A one-dimensional cluster ABCD with contact forces

The real line holds one particle A of mass 2, one particle B of mass 9, one particle C of mass 9 and one particle D of mass 9. H = Σpᵢ²/2mᵢ + Σgᵢⱼδ(xᵢ − xⱼ) over six pairs (ħ = 1), where g(AB) = −1, g(AC) = −3, g(AD) = −1, g(BC) = −4, g(BD) = −4 and g(CD) = −3. Is ABCD stable, and where is the bottom E of its spectrum?

Decimal bounds, including those on the margin of stability, are rounded outwards (lower ones down, upper ones up). Percentages come from the printed bounds.

A pair of reduced mass μ has the cusp exp(−κ|x|), with κ = −μg: κ(AB) = 1 × 18/11 = 18/11, κ(AC) = 3 × 18/11 = 54/11, κ(AD) = 1 × 18/11 = 18/11, κ(BC) = 4 × 9/2 = 18, κ(BD) = 4 × 9/2 = 18 and κ(CD) = 3 × 9/2 = 27/2. So AB is bound at −½ × 18/11 × 1 = −9/11, AC is bound at −½ × 54/11 × 3 = −81/11, AD is bound at −½ × 18/11 × 1 = −9/11, BC is bound at −½ × 18 × 4 = −36, BD is bound at −½ × 18 × 4 = −36 and CD is bound at −½ × 27/2 × 3 = −81/4.

Hall–Post: the internal kinetic energy is the sum of the pairs' relative ones with weights (mᵢ + mⱼ)/29, and each weight divides that pair's energy. That gives E ≥ −(9/11)/(11/29) − (81/11)/(11/29) − (9/11)/(11/29) − 36/(18/29) − 36/(18/29) − (81/4)/(18/29) = −15167/88 ≥ −172.3523.

Barta: E is at least the least Hψ/ψ of any positive ψ. The product ψ of the six cusps cancels every δ, and decays in each gap at the rate a = Σκ of the pairs spanning it. With vᵢ = −∂ᵢ ln ψ/mᵢ, the twelve orderings up to reflection have
ordering | a | v | Hψ/ψ = −Σ½mv² | probability, rounded to sum to 1
ABCD | 90/11, 468/11, 729/22 | −45/11, −42/11, 23/22, 81/22 | −71757/484 | 0.1309
ABDC | 90/11, 468/11, 801/22 | −45/11, −42/11, 15/22, 89/22 | −76509/484 | 0.1191
ACBD | 90/11, 765/22, 729/22 | −45/11, −65/22, 2/11, 81/22 | −56709/484 | 0.1601
ACDB | 90/11, 765/22, 414/11 | −45/11, −65/22, −7/22, 46/11 | −65421/484 | 0.1410
ADBC | 90/11, 837/22, 801/22 | −45/11, −73/22, 2/11, 89/22 | −67797/484 | 0.1332
ADCB | 90/11, 837/22, 414/11 | −45/11, −73/22, 1/22, 46/11 | −70173/484 | 0.1289
BACD | 414/11, 468/11, 729/22 | −46/11, −27/11, 23/22, 81/22 | −72909/484 | 0.0285
BADC | 414/11, 468/11, 801/22 | −46/11, −27/11, 15/22, 89/22 | −77661/484 | 0.0259
BCAD | 414/11, 837/22, 729/22 | −46/11, −1/22, 27/11, 81/22 | −70533/484 | 0.0318
BDAC | 414/11, 765/22, 801/22 | −46/11, 7/22, −9/11, 89/22 | −74277/484 | 0.0317
CABD | 801/22, 765/22, 729/22 | −89/22, 9/11, 2/11, 81/22 | −65565/484 | 0.0360
CBAD | 801/22, 837/22, 729/22 | −89/22, −2/11, 27/11, 81/22 | −68157/484 | 0.0329
The least value, in BADC, proves E ≥ −77661/484 ≥ −160.4567. The probabilities go as 1/Πa, and averaging with their unrounded values gives E ≤ −140.8541.

The v need not be a gradient. Squaring ∂ᵢ + mᵢvᵢ proves E ≥ −max Σ½mv² whenever the separation speeds of two neighbours, before and after their exchange, add up to at least −2g: 2 for AB, 6 for AC, 2 for AD, 8 for BC, 8 for BD and 6 for CD. The optimum rounds to this, with v reversed and negated in mirror images.
ordering | v | Σ½mv²
ABCD | −4.13, −3.61, 0.81, 3.73 | 141.26185
ABDC | −3.94, −3.61, 0.71, 3.79 | 141.07495
ACBD | −4.65, −3.26, 0.32, 3.98 | 141.1893
ACDB | −4.53, −3.04, −0.14, 4.2 | 141.5763
ADBC | −4.06, −3.4, 0.28, 4.02 | 141.5782
ADCB | −4.11, −3.18, −0.08, 4.18 | 141.0525
BACD | −3.98, −2.5, 0.88, 3.65 | 140.96785
BADC | −3.92, −2.25, 0.59, 3.82 | 141.44355
BCAD | −4.11, −0.07, 2.55, 3.62 | 141.5088
BDAC | −4.01, 0.23, −0.61, 3.9 | 141.4156
CABD | −4.06, 0.55, 0.09, 3.85 | 141.2164
CBAD | −4.08, −0.12, 2.34, 3.68 | 141.39
In ACBD, for instance, AC has 1.39 + 4.61 = 6 with CABD, CB has 3.58 + 4.42 = 8 with ABCD and BD has 3.66 + 4.34 = 8 with ACDB. Hence E ≥ −141.5782.

For an upper bound, let the rate in a gap depend freely on the two groups that it separates: a = 8.5 for A–BCD, 37.4 for B–ACD, 36 for C–ABD, 33.9 for D–ABC, 41.6 for AB–CD, 36 for AC–BD and 38.1 for AD–BC.
ordering | probability, rounded to sum to 1 | v | Σ½mv² | contacts Σga
ABCD | 0.1311 | −4.25, −331/90, 77/90, 113/30 | 146.1 | −8.5 − 166.4 − 101.7 = −276.6
ABDC | 0.1234 | −4.25, −331/90, 28/45, 4 | 152.7 | −8.5 − 166.4 − 108 = −282.9
ACBD | 0.1514 | −4.25, −55/18, 7/30, 113/30 | 124.2 | −25.5 − 144 − 135.6 = −305.1
ACDB | 0.1373 | −4.25, −55/18, −7/45, 187/45 | 137.9 | −25.5 − 108 − 149.6 = −283.1
ADBC | 0.1348 | −4.25, −148/45, 7/30, 4 | 139.0 | −8.5 − 152.4 − 144 = −304.9
ADCB | 0.1297 | −4.25, −148/45, 7/90, 187/45 | 144.5 | −8.5 − 114.3 − 149.6 = −272.4
BACD | 0.0298 | −187/45, −2.1, 77/90, 113/30 | 149.3 | −37.4 − 124.8 − 101.7 = −263.9
BADC | 0.0280 | −187/45, −2.1, 28/45, 4 | 155.9 | −37.4 − 41.6 − 108 = −187
BCAD | 0.0325 | −187/45, −7/90, 2.1, 113/30 | 146.0 | −149.6 − 114.3 − 33.9 = −297.8
BDAC | 0.0324 | −187/45, 7/45, 0, 4 | 149.8 | −149.6 − 36 − 108 = −293.6
CABD | 0.0358 | −4, 0, 7/30, 113/30 | 136.1 | −108 − 36 − 135.6 = −279.6
CBAD | 0.0338 | −4, −7/30, 2.1, 113/30 | 140.5 | −144 − 38.1 − 33.9 = −216
The unrounded entries give E ≤ −141.0373, and sums of 3, 8 and 24 such functions give −141.0684, −141.1199 and −141.1470 (0.59 s).

Against E ≤ −141.1470, relative gaps are 22% for Hall–Post, 14% for Barta and 0.11% for the unrounded v, whose bound is −141.2971 (20 ms). Uncertified, the optimum's multipliers (and the trial state) give probability 0.140 (0.147) to ACBD, 0.137 (0.137) to ADBC and 0.133 (0.135) to ACDB, the trial state's three likeliest orderings, while ⟨δ⟩ is 6.78 (6.83) for AB, 7.51 (7.44) for AC, 6.70 (6.76) for AD, 23.15 (23.05) for BC, 23.05 (22.98) for BD and 20.59 (20.70) for CD.

The same bound on the fragments gives thresholds of at least −121.8722 for A + BCD, at least −48.6527 for D + ABC, −477/11 for AC + BD, at least −39.2858 for C + ABD, −405/11 for AD + BC, at least −32.5028 for B + ACD and −927/44 for AB + CD. So ABCD is stable, by at least 19.2748, or about 14% of |E|.